The hyperfine ground state of a colour centre with 13 nuclei

A spin 1, S₁, has H = Σ A S₁·I (model values, MHz) with 1 × ¹⁵N (I = 1/2, A = 8), 6 × ¹³C (I = 1/2, A = 1), 3 × ¹³C (I = 1/2, A = −2) and 3 × ¹³C (I = 1/2, A = −6). Bound the lowest energy E₀.

Bounds are rounded outwards (lower ones down, upper ones up), term by term in the sums for δ. Errors come from the printed bounds.

E₀ is at least the sum of the minima of H's parts, and for spins a ≤ b a dot product lies between −a(b+1) and ab. Nucleus by nucleus, E₀ ≥ −8×(1/2)×(1 + 1) − 6×1×(1/2)×(1 + 1) − 3×2×1×(1/2) − 3×6×1×(1/2) = −26.

Call the groups' total spins S₂ to S₅. A star of bonds has no sign problem, so by Perron–Frobenius the ground state has each at its largest size, K = 1/2 for S₂, 6×1/2 = 3 for S₃, 3×1/2 = 3/2 for S₄ and 3×1/2 = 3/2 for S₅. Lieb–Mattis gives its total spin, S = |1/2 + 3 − 3/2 − 3/2 − 1| = 1/2. The collinear state gives E₀ ≤ −1×(8×1/2 + 1×3 + 2×3/2 + 6×3/2) = −19, and group by group E₀ ≥ −8×(1/2)×(1 + 1) − 1×1×(3 + 1) − 2×1×(3/2) − 6×1×(3/2) = −24.

Slice the couplings into nested layers, each with one coupling to a sum of spins S(…):
  7 S₁·S₂ ≥ −7×(1/2)×(1 + 1) = −7
  S₁·S(2,3) ≥ −1×1×(7/2 + 1) = −4.5
  −2 S₁·S₄ ≥ −2×1×(3/2) = −3
  −6 S₁·S₅ ≥ −6×1×(3/2) = −9
So E₀ ≥ −23.5.

The negative couplings give at least −12, and the positive ones can be treated another way. Split S₁ into 2 spins 1/2, and minimize each alone. For spin 1/2 and A > 0 the ground state has every group up and the central spin down, mixed with single flip-flops. Its energy is −ΣAK/2 − δ, where the secular equation reads δ = Σ A²K/(2ΣAK + 2δ − A). Here 2ΣAK = 14 and A²K = 8²×1/2 = 32, 1²×3 = 3. The right side falls with δ, so upper and lower bounds alternate, starting from half the largest A:
  δ ≤ 4 gives δ ≥ 32/14 + 3/21 ≥ 2.285 + 0.142 = 2.427
  δ ≥ 2.427 gives δ ≤ 32/10.854 + 3/17.854 ≤ 2.949 + 0.169 = 3.118
  δ ≤ 3.118 gives δ ≥ 32/12.236 + 3/19.236 ≥ 2.6152 + 0.1559 = 2.7711
  δ ≥ 2.7711 gives δ ≤ 32/11.5422 + 3/18.5422 ≤ 2.7725 + 0.1618 = 2.9343
So E₀ ≥ −12 − 2×(14/4 + 2.9343) = −24.8686. That does not improve on the layers.

From above, couple spins of sizes a and b to c (a ⊗ b → c), step by step. In a coupled state Sᵢ acts as gᵢS(X) (projection theorem), with g = 1 at first. Joining X to Y adds the energy G times the product S(X)·S(Y), where G = Σ A gᵢgⱼ over the bonds between them:
  Align S(1,5) to 5/2: g = 2/5 for spin 1 and 3/5 for spin 3/2, inner bonds −6×1.5 = −9.
  S(1,5) with S₂, 5/2 ⊗ 1/2 → 2: product (6 − 8.75 − 0.75)/2 = −1.75, G = 8×(2/5) = 3.2, energy −5.6; g scales by (8.75 − 1.75)/6 = 7/6 and −1/6.
  S(1,2,5) with S₄, 2 ⊗ 3/2 → 7/2: product (15.75 − 6 − 3.75)/2 = 3, G = −2×(7/15) = −14/15, energy −2.8; g scales by (6 + 3)/15.75 = 4/7 and 3/7.
  S(1,2,4,5) with S₃, 7/2 ⊗ 3 → 1/2: product (0.75 − 15.75 − 12)/2 = −13.5, G = 1×(4/15) = 4/15, energy −3.6.
So E₀ ≤ −9 − 5.6 − 2.8 − 3.6 = −21, with S = 1/2.

Diagonalizing 90 states certifies −21.655 ≤ E₀ ≤ −21.654 MHz. Measured from the upper end, and relative to the 2.654 that it gains below the collinear state, the errors are 164% for nuclei, 88% for groups, 70% for layers, 121% for δ and 25% for the coupled state. At total Sᶻ = 1/2, ⟨Sᶻ⟩ ≈ 0.347 for S₁, −0.145 for S₂, −0.992 for S₃, 0.690 for S₄ and 0.600 for S₅.